Bazley's bounds for two particles on a 4-sphere, with van der Waals repulsion

Two spin-½ fermions on the surface of a 4-sphere in ℝ⁵ have H = −½(∇₁² + ∇₂²) + V, with V = 50/r⁶ along the chord r, for unit radius. E is the lowest level of symmetry ³Dᵉ, whose states are functions of r times x₁y₁ − x₂y₂.

Bounds are rounded outwards (lower ones down, upper ones up). Gaps come from the printed numbers.

Write the state as f(r) times the free state with orbital momenta 0 and 2. On f, H = 5 + K + V, and means ⟨…⟩ have the weight r⁵(4 − r²)² on [0, 2]. Here Krᵏ = ¼k(k + 10) rᵏ − k(k + 4) rᵏ⁻², so Kr² = −12 + 6r². ⟨Krᵏ⟩ = 0 gives ⟨r²⟩ = 2, ⟨r⁴⟩ = 32/7, ⟨r⁶⟩ = 80/7, ⟨r⁸⟩ = 640/21 and ⟨r¹⁰⟩ = 256/3.

K has eigenfunctions f₀ = 1 and f₁ = 1 − (1/2)r², at 0 and 6, and ⟨f₁²⟩ = ⟨1 − r² + (1/4)r⁴⟩ = 1 − 2 + 8/7 = 1/7. If P projects on the first n, Schwarz's inequality gives Bazley's V ≥ P(PV⁻¹P)⁻¹P. K plus this smaller operator is an n × n matrix with all other levels untouched, so its levels are lower bounds. V⁻¹ = r⁶/50 needs
⟨f₀|r⁶|f₀⟩ = ⟨r⁶⟩ = 80/7
⟨f₀|r⁶|f₁⟩ = ⟨r⁶ − (1/2)r⁸⟩ = 80/7 − 320/21 = −80/21
⟨f₁|r⁶|f₁⟩ = ⟨r⁶ − r⁸ + (1/4)r¹⁰⟩ = 80/7 − 640/21 + 64/3 = 16/7.
Normalized, V⁻¹ ≈ [[0.2286, −0.2016], [−0.2016, 0.3200]], which is inverted before rounding.
n = 1 gives the level 50/(80/7) ≈ 4.375 < 6, so E − 5 ≥ 4.375.
For n = 2, inverting and adding K gives [[9.8437, 6.2010], [6.2010, 13.0312]], with lowest eigenvalue 11.43745 − √(1.59375² + 6.2010²) ≈ 5.035 < 14, so E − 5 ≥ 5.034.

Against the weight's r⁵, ⟨r⁻⁶⟩ diverges, so first-order theory gives no upper bound. Here are the bounds on E − 5, with gaps relative to V's shift of this level, about 5.17.
n | lower | below the final upper bound
1 | 4.375 | 15%
2 | 5.034 | 2.6%
4 | 5.1608 | 0.17%
8 | 5.16944 | 0.0023%
16 | 5.16956122 | 3.8×10⁻⁶%
32 | 5.16956141705 | 5.8×10⁻⁹%
Inner projections and Rayleigh–Ritz on 24 powers of r, odd ones included and the trial ones starting at r (0.26 s), give 5.16956141700 ≤ E − 5 ≤ 5.16956141735. Altogether 10.16956141705 ≤ E ≤ 10.16956141735.